He⁺ in an anisotropic trap, odd in z: finding a lower bound with a short, complete proof

An electron moves at distance r from a charge 2 fixed at the origin, and at distance ρ from the z axis. A harmonic trap centred on the origin has frequency 0.5 along z and 2 across. E is the lowest level with angular momentum 0 about the z axis that is odd in z. In atomic units
  H = −∇²/2 + V, with V = −2/r + 2ρ² + z²/8.
A large variational calculation gives a computed E, which guides the searches but is not used in the proofs. The task is to prove a lower bound without a basis set, and to find an upper bound.

The configurations are 0 ≤ ρ ≤ r, and V = −2/r + r²/8 + 15ρ²/8. The lowest state is unique and has no nodes beyond those that its symmetry forces, so it is χ times a function of r and ρ, where χ = z. As ∇²χ = 0, ∇²(χf) = χΔf, where Δf = ∇²f + 2∇χ·∇f/χ. Then
  |∇r|² = 1, |∇ρ|² = 1, ∇r·∇ρ = ρ/r, Δr = 4/r, Δρ = 1/ρ.

The local energy of φ = χ exp(−S) is
  W = Hφ/φ = V + ΔS/2 − |∇S|²/2.
For any state ψ of this form, integration by parts gives ⟨ψ|H − W|ψ⟩ = ∫|∇ψ − ψ∇φ/φ|²/2 ≥ 0, so E ≥ inf W (Barta's inequality). Here S must be finite inside the region. It may have cusps, but no kink across a surface, which would add a delta function to W. To be checked by hand, the proof must be short, so allow at most 25 terms in the numerator of W minus a constant, as one fraction in r and ρ. Limits are for ε → 0⁺. Proved bounds are rounded outwards.

A beam search adds simple terms to S one at a time, within that limit, with constants sized from the variational calculation. At each step it keeps up to three forms of S, judged by their gap to the computed E and the length of the numerator, and in all it tries about 220. The steps below retrace the start of the winning form, and show in hindsight that all but the last fall short of the final bound. Each new term is compared with others that are picked afterwards, from those that do clearly worse, or from the best few of those that are too long for the search.

Start with S = αr, for which
  W = 2(α − 1)/r − α²/2 + r²/8 + 15ρ²/8.
A search over simple configurations finds one that bounds inf W from above.
  At r = 1, ρ = 0 (along the axis), W is W₁ = −α²/2 + 2α − 15/8.
So inf W ≤ W₁ = 1/8 − (α − 2)²/2. Whatever the coefficients, that is at most 0.2.

Some candidates for a term βf, with all the coefficients optimized (computed):
  f | terms in the numerator | best β | inf W
  ρ⁴/r² | 9 | no gain (meaning under about 1% of what is left to gain)
  ρ² | 5 | 0.51 | 0.85
  ρ³/(3 + r)² | 32 | no gain
  r²/(2 + r²) | 16 | −1.1 | −0.05
Another candidate within the limit, rρ²/(0.5 + r), does better at this step. But the winning form has f = ρ², for which Δf = 4, so that S = αr + βρ² and
  W = 2(α − 1)/r + 2β − α²/2 − 2αβρ²/r + r²/8 + (15 − 16β²)ρ²/8.
A search over simple configurations finds a few that bound inf W from above.
  At r = 1, ρ = 1 (perpendicular to the axis), W is W₁ = −α²/2 − 2αβ − 2β² + 2α + 2β.
  At r = 1.5, ρ = 0 (along the axis), W is W₂ = −α²/2 + 4α/3 + 2β − 101/96.
So inf W ≤ W₁/2 + W₂/2 = −α²/2 − αβ − β² + 5α/3 + 2β − 101/192 = 529/576 − (3α + 3β − 5)²/18 − (3β − 1)²/18. Whatever the coefficients, that is at most 0.92.

Some candidates for a term γf, with all the coefficients optimized (computed):
  f | terms in the numerator | best γ | inf W
  ρ³/(0.5 + r) | 31 | −0.090 | 0.91
  ρ⁴/r² | 11 | −0.033 | 0.91
  ρ²/(1 + ρ) | 19 | 0.11 | 0.86
  r² − ρ² | 6 | 0.15 | 0.95
  ρ⁴/(r³(1 + r)) | 30 | −0.066 | 0.92
Another candidate within the limit, ln(3 + r² − ρ²), does better at this step. But the winning form has f = r² − ρ², for which Δf = 6, so that S = αr + βρ² + γ(r² − ρ²).
The winning form has one more term, ρ²/(3 + r)², which raises inf W to about 1.135 (computed). But no short proof is found beyond this step, so stop here.
This step's optimum has α ≈ 1.06, β ≈ 0.674 and γ ≈ 0.155. To leave room to round the coefficients, aim for E ≥ 0.93.

Round the coefficients to fractions one at a time, optimizing the rest again. Repeat with larger denominators, and keep the shortest proof found. With S = 31r/30 + 7ρ²/10 + (r² − ρ²)/6,
  ∂S/∂r = 31/30 + r/3
  ∂S/∂ρ = 16ρ/15
  ΔS = 62/(15r) + 19/5
Multiply W − 0.93 by D = 1800r, which is positive, one part at a time:
  D(V − 0.93) = −3600 − 1674r + 225r³ + 3375rρ²
  DΔS/2 = 3720 + 3420r
  D|∇S|²/2 = r(31 + 10r)² + 64ρ²(31 + 10r) + 1024rρ²
    = 961r + 620r² + 1984ρ² + 100r³ + 1664rρ²
  N = D(W − 0.93) = 120 + 785r − 620r² − 1984ρ² + 125r³ + 1711rρ²
Put ρ = rv, with r ≥ 0 and 0 ≤ v ≤ 1. Then
  N = 120 + 785r − 620r² + 125r³ − 1984r²v² + 1711r³v²
Rounding each coefficient down gives N ≥ 5Q, where
  Q = 24 + 157r − 124r² + 25r³ − 398r²v² + 342r³v²
    Its terms come closest to cancelling near r = 0.77, v² = 1, so try simple squares, including some that are small there, and choose among them by linear programming:
    = 91rv²(3 − 4r)²/4 + 25r(1 − v²)(5 − 2r)²/4 + 24v²(1 − r)² + (1 − v²)(48 + r + 2r²)/2 + r/4 + 3r³v²
In the final forms, every term is a product of squares and of factors that are nonnegative in the allowed ranges, so W ≥ 0.93 everywhere, and E ≥ 0.93.

For an upper bound, try ψ = χP exp(−S), with S = αr and P a polynomial. With the parameters optimized (computed), a constant polynomial gives 1.576. Add up to three more terms, one at a time, for as long as each closes at least 5% of the gap to the computed E and leaves the working short.
For the first of them, eight candidates are tried. The best, and a few of those that do clearly worse, would give:
  ρ⁴: 1.500
  rρ²: 1.438
  ρ²: 1.364
  r² − ρ²: 1.331
  r: 1.443
Keep r² − ρ².
The other seven are tried for the next term, and are listed in the same way:
  ρ⁴: 1.318
  r²: 1.301
  r: 1.275
  ρ²: 1.301
Keep r.
The other six are tried for the next term, and are listed in the same way:
  ρ⁴: 1.245
  rρ²: 1.223
  ρ²: 1.229
  r²: 1.229
Keep rρ².

Take S = 11r/4 and P = 1 + 2(r² − ρ²) + 4r − rρ². By the variational principle E ≤ ⟨WP² + |∇P|²/2⟩/⟨P²⟩, where ⟨X⟩ is the mean of X with weight |χ|² exp(−2S). Here
  W = V + ΔS/2 − |∇S|²/2 = 7/(2r) − 121/32 + r²/8 + 15ρ²/8
  P² = 1 + 8r + 20r² − 4ρ² + 16r³ − 18rρ² + 4r⁴ − 16r²ρ² + 4ρ⁴ − 4r³ρ² + 4rρ⁴ + r²ρ⁴
  |∇P|²/2 = 8 + 16r − 16ρ²/r + 8r² − 20ρ² − 4rρ² + 4ρ⁴/r + 2r²ρ² + 5ρ⁴/2
Averaged over directions with weight |χ|², ρ² → 2r²/5, ρ⁴ → 8r⁴/35 and ρ⁶ → 16r⁶/105. The radial integral has the weight r⁴, with r from 0 to ∞. Every integrand is then a polynomial times an exponential, and ∫rⁿ exp(−kr) = n!/kⁿ⁺¹.
With the exact means, ⟨P²⟩ ≈ 34.089 and ⟨WP² + |∇P|²/2⟩ ≈ 41.787, which proves E ≤ 1.226.

Together, 0.93 ≤ E ≤ 1.226, a window of 0.296.